The lowest [3,1]Pᵉ level of four electrons on a many-valley donor of charge 4: Temple's bound with correlated Gaussians

In an isotropic effective-mass model, four electrons with spin and valley labels are bound to a fixed charge Z = 4. In the continuum and in effective hartree, H = Σᵢ(pᵢ²/2 − 4/rᵢ) + Σᵢ<ⱼ 1/rᵢⱼ. The sector [3,1]Pᵉ has an orbital function of Young symmetry [3,1] (three electrons can share an orbital, but not four), L = 1 and even parity, with multiplets at E₁ ≤ E₂ ≤ …. Enclose E₁.

Bounds and ranges are rounded outwards (lower ends down, upper ends up), with c and η rounded up, and ρ − U down. The tables' gaps and shares come from the printed numbers.

Without repulsion [3,1]Pᵉ begins with 1s²2p² at −20; 1s²2p3p (two levels) at −18.889. With hydrogenic orbitals of charge ζ, the repulsion in 1s²2p² [3,1]Pᵉ is, in Slater integrals, F⁰(1s,1s) + 4F⁰(1s,2p) + 2G¹(1s,2p)/3 + F⁰(2p,2p) − F²(2p,2p)/5 = (5/8 + 236/243 + 224/6561 + 93/512 − 9/512)ζ ≤ 1.7944ζ. So E₁ ≤ (5/4)(ζ² − 8ζ) + 1.7944ζ, or −13.466 at ζ = 3.28. Temple's inequality needs a proved ρ ≤ E₂ above the trial energy U, and −18.889 falls 5.4 short of this one. Bazley's inequality 1/r₁₂ ≥ P(P r₁₂ P)⁻¹P gives solvable Hamiltonians below H, where P projects on pairs from a set of hydrogenic and compact Slater-type orbitals. All omitted orbitals of each l are lowered to the first of them (marked ≥) and feel no repulsion, so the lowest state that uses one is infinitely degenerate, and caps every bound.
orbitals | states | cap (core + omitted orbitals) | E₁ ≥ | E₂ ≥
no repulsion | – | – | −20 | −18.889
1s, 2p–3p | 17 | [2]S + ≥3d, ≥3d at −15.940 | −15.940 | −15.940
1s, 2p–7p, 3d–4d, 4f + 5 compact | 11184 | [2,1]P° + ≥8p at −14.407 | −14.480 | −14.407
1s, 2p–7p, 3d–4d, 4f + 9 compact | 28009 | [2,1]P° + ≥8p at −14.363 | −14.434 | −14.363
1s, 2p–7p, 3d–4d, 4f + 14 compact | 63788 | [2,1]P° + ≥8p at −14.344 | −14.414 | −14.344
We take ρ = −14.344.

Let ψ be a normalized sum of Gaussians exp(−Σ aᵢⱼ rᵢ·rⱼ) times one component of u × v, with u and v linear in the rᵢ, projected on [3,1]Pᵉ. Put U = ⟨H⟩, R = (H − U)ψ and σ = ‖R‖. No spectrum lies between E₁ and ρ, so ⟨(H − E₁)(H − ρ)⟩ ≥ 0, which is Temple's E₁ ≥ U − σ²/(ρ − U). Gaussians lack cusps, so it can pay to discount R at high momenta. Inserting a weight 1/(H + c) > 0 replaces σ² by (ρ + c)⟨R,(H + c)⁻¹R⟩. Split H into kinetic and potential energy, T + V. In this sector H ≥ −14.414, so a dilation gives 0.93T + V ≥ −14.414/0.93. Hence H + c ≥ 0.07(T + 4) for c = 15.78 ≥ 0.07 × 4 + 14.414/0.93. As (ρ + c)/0.07 ≤ 20.6, the weighted bound is E₁ ≥ U − 20.6η/(ρ − U), for any η ≥ ⟨R,(T + 4)⁻¹R⟩. In ball arithmetic, with gaps relative to a binding energy of about 0.190:
Gaussians | U | ρ − U | σ² | Temple | η | weighted | its gap | seconds
1 | −12.88 | not positive | 135 | no bound | 1.35 | no bound | – | 0.07
8 | −14.301 | not positive | 44.4 | no bound | 0.0346 | no bound | – | 0.9
30 | −14.3580 | 0.0140 | 20.9 | −1508 | 0.00724 | −25.1 | 5700% | 5.6
80 | −14.3675 | 0.0235 | 10.2 | −449 | 0.00146 | −15.65 | 675% | 25
200 | −14.36905 | 0.0250 | 3.94 | −172 | 1.71×10⁻⁴ | −14.510 | 74% | 140
450 | −14.369222 | 0.0252 | 1.80 | −85.8 | 2.34×10⁻⁵ | −14.3884 | 10% | 810

To get η, use 1/(T + 4) ≤ 2.61 Σ t·exp(−tT) over t = 0.1, 0.01, …. For three of the bases, here is ⟨R,exp(−tT)R⟩ with its rounded share of the sum. At all smaller t it's replaced by σ².
t | eight Gaussians | 80 Gaussians | 450 Gaussians
0.1 | 0.0293 (22%) | 0.00109 (20%) | 1.61×10⁻⁵ (18%)
0.01 | 0.497 (38%) | 0.0201 (36%) | 3.08×10⁻⁴ (34%)
0.001 | 3.44 (26%) | 0.146 (26%) | 0.00226 (25%)
10⁻⁴ | 13.9 (11%) | 0.659 (12%) | 0.0114 (13%)
10⁻⁵ | – | 2.27 (4.1%) | 0.0471 (5.3%)
10⁻⁶ | – | – | 0.172 (1.9%)
the rest | 44.4 (3.7%) | 10.2 (2.0%) | 1.80 (2.2%)

The last bound loses 20.6 × 2.34×10⁻⁵/0.0252 = 0.0191, where Temple's loses 1.80/0.0252 = 71.4. Down the ladder the residual's effective kinetic energy σ²/η runs 100, 1300, 2900, 7000, 23000, 77000, against ⟨T⟩ ≈ 14.4. The earlier U lie 1.1, 2.0, 1.6, 1.2 and 1.0 times their η above the last U, whereas the bound has to allow for an error of 817η. The weighted bound first beats the comparison's −14.414 at 450 Gaussians. With ρ = −18.889, −15.940 or −14.407 there would be no bound. Choosing the share of T and c afresh, the last gap would be 40% with ρ = −14.363 and 2.3% if ρ reached −14.254, a separate upper bound on E₂.

Thus −14.3884 ≤ E₁ ≤ −14.369222, with the lower bound from the weighted column at 450 Gaussians. A core with L = 0 and even parity can't couple with a free electron to Pᵉ. Separate bounds on the levels of three electrons put the start of the [3,1]Pᵉ continuum in [−14.188, −14.179]. So E₁ is bound by 0.181 to 0.210. By Eckart, at most (U − E₁)/(ρ − E₁) ≤ 0.0192/0.0444 ≤ 0.44 of ψ's weight is in other levels. Uncertified, ψ has ⟨rᵢ⟩ = 1.752, ⟨rᵢⱼ⟩ = 2.966, ⟨1/rᵢ⟩ = 2.0532 and ⟨1/rᵢⱼ⟩ = 0.6855, so ⟨V⟩ = −16 × 2.0532 + 6 × 0.6855 ≈ −28.74.

The same method at other charges:
Z | ρ without repulsion | ρ with Bazley's | Gaussians | U | η | weighted
6 | −42.5 | −35.137 | 450 | −35.790692 | 2.78×10⁻⁵ | −35.79287
10 | −118.06 | −105.13 | 450 | −108.620716 | 3.32×10⁻⁵ | −108.62256
18 | −382.5 | −358.50 | 450 | −374.269745 | 5.92×10⁻⁵ | −374.27196